Ising model on the stacked honeycomb lattice, with J₁, J₂, W and h

The infinite stacked honeycomb lattice consists of the integer points (x, y, z) with x − y not divisible by 3, with metric R² = x² + xy + y² + 2z². Each site has a spin σ = ±1, and H = Σ J σᵢσⱼ + Σ W σᵢσⱼσₖ − Σ h σᵢ, counting each pair once, with couplings labelled by symmetry class. W acts on every image of the right triangle (1,0,0), (0,1,0), (1,0,1) (6 per site).

class | R² | example | pairs per site
1 | 1 | (1,0,0) to (0,1,0) | 3/2
2 | 2 | (1,0,0) to (1,0,1) | 1

Bound the ground-state energy per site, E₀, for (J₁, J₂, W, h) = (5, −1, −1, 2), (3, 1, −1, 2) and (−5, 1, 1, 6).

With spatial averages M = ⟨σ⟩, C = ⟨σᵢσⱼ⟩ and T = ⟨σᵢσⱼσₖ⟩, the energy per site is E = (3/2)J₁C₁ + J₂C₂ + 6WT − hM. An inequality that holds in every state of a small cluster can be averaged over all the cluster's symmetry images. That makes it a linear constraint on these moments in any configuration, periodic or not. Below, a, b, c, … are the values on a cluster's sites, in order, and brackets give the classes of their pairs. Each step adds a constraint that the last optimum violates, and minimizes E again. The steps were picked from a wider search, with the final certificate known.

For (5, −1, −1, 2), E = −2M + (15/2)C₁ − C₂ − 6T. Term by term, E ≥ −33/2 at the moments (M, C₁, C₂, T) = (1, −1, 1, 1).
On the pair a (1,0,0), b (0,1,0) [in class 1], L₁ = ⟨(1−a)(1−b)⟩ = 1 − 2M + C₁ ≥ 0. It was −2 at the last optimum; now linear programming gives E ≥ −29/2 at (0, −1, 1, 1).
On the right triangle a (1,0,0), b (0,1,0), c (1,0,1) [ab in class 1; abc in T], ⟨(1−a)(1−b)(1−c) + (1+a)(1+b)(1−c)⟩ = 2 − 2M + 2C₁ − 2T, so L₂ = 1 − M + C₁ − T ≥ 0. It was −1; now E ≥ −25/2 at (−1, −1, 1, 1).
On the sites of L₁, L₃ = ⟨(1+a)(1+b)⟩ = 1 + 2M + C₁ ≥ 0. It was −2; now E ≥ −53/6 at (−1/3, −1/3, 1, 1).
On (1,0,0), (0,1,0), (1,0,1) [ac in class 2; abc in T], ⟨(1−a)(1+b)(1+c) + (1+a)(1+b)(1−c)⟩ = 2 + 2M − 2C₂ − 2T, so L₄ = 1 + M − C₂ − T ≥ 0. It was −4/3; now E ≥ −17/2 at (0, −1, 1, 0).
The certificate is E + 17/2 = (23/4)L₂ + (7/4)L₃ + (1/4)L₄ + (3/4)(1 − C₂), in which no term is negative. From above, a search of periodic cells suggests σ = −1 only where x − y ≡ 1 mod 3 (2-site cell). Per cell 3 of 3 and 0 of 2 pairs are antiparallel, which matches the optimum, so E₀ = −17/2.
Relative to the ordering energy (a uniformly random configuration’s energy minus this one’s), 17/2, the gap went 94%, 71%, 47%, 3.9%, 0, and dropping one constraint reopens it to 59% (L₂), 24% (L₃) or 3.9% (L₄). For general couplings the multipliers are (3J₁ − 6W + h)/4 on L₂, (3J₁ + 6W − h)/4 on L₃, (−3J₁ − 18W − h)/4 on L₄ and (3J₁ − 4J₂ + 18W + h)/4 on (1 − C₂). Varying h alone, the proof holds for −1 ≤ h ≤ 3.

For (3, 1, −1, 2), E = −2M + (9/2)C₁ + C₂ − 6T. With L₁ to L₄, E ≥ −47/6 at (−1/3, −1/3, −1, 1).
On (1,0,0), (1,0,1) [in class 2], L₅ = ⟨(1+a)(1+b)⟩ = 1 + 2M + C₂ ≥ 0. It was −2/3; now E ≥ −43/6 at (−1/3, −1/3, −1/3, 1).
On the rectangle a (1,0,0), b (0,1,0), c (1,0,1), d (0,1,1), add these lines, whose means follow the arrows:
  ab + cd → 2C₁
  −(abc + abd + acd + bcd) → −4T
Over 2⁴ states the least sum is −2, so L₆ = 1 + C₁ − 2T ≥ 0. It was −4/3; now E ≥ −11/2 at (0, −1, −1, 0).
The certificate is E + 11/2 = L₁ + 3L₆ + (1/2)(1 + C₁) + (1 + C₂). Take σ = −1 only where 2x − 2y + 3z ≡ 1, 2 mod 6 (4-site cell). Per cell 6 of 6 and 4 of 4 pairs are antiparallel, which matches the optimum, so E₀ = −11/2.
Relative to the ordering energy, 11/2, the gap went 42%, 30%, 0, and dropping one constraint reopens it to 30% (L₆). Dropping just L₁ costs nothing. As T = −(1/2)L₆ + (1/2)(1 + C₁), any configuration within ε of E₀ has −(1/6)ε ≤ T ≤ ε.

For (−5, 1, 1, 6), E = −6M − (15/2)C₁ + C₂ + 6T. With L₁ to L₆, E ≥ −41/2 at (1, 1, −1, −1).
On the sites of L₅, L₇ = ⟨(1−a)(1−b)⟩ = 1 − 2M + C₂ ≥ 0. It was −2; now E ≥ −37/2 at (1, 1, 1, −1).
On the sites of L₂, ⟨(1−a)(1+b)(1−c) + (1+a)(1−b)(1−c)⟩ = 2 − 2M − 2C₁ + 2T, so L₈ = 1 − M − C₁ + T ≥ 0. It was −2; now E ≥ −17/2 at (0, 1, −1, 0).
The certificate is E + 17/2 = 6L₈ + (3/2)(1 − C₁) + (1 + C₂). Take σ = −1 only where z ≡ 0 mod 2 (4-site cell). Per cell 0 of 6 and 4 of 4 pairs are antiparallel, which matches the optimum, so E₀ = −17/2.
Relative to the ordering energy, 17/2, the gap went 141%, 118%, 0, and dropping one constraint reopens it to 118% (L₈). The simpler choice of σ = +1 everywhere has moments (1, 1, 1, 1), so the certificate's nonzero term is 1 + C₂ = 2, and it lies 2 above the lower bound.

The searches whose results were kept took 0.5 s.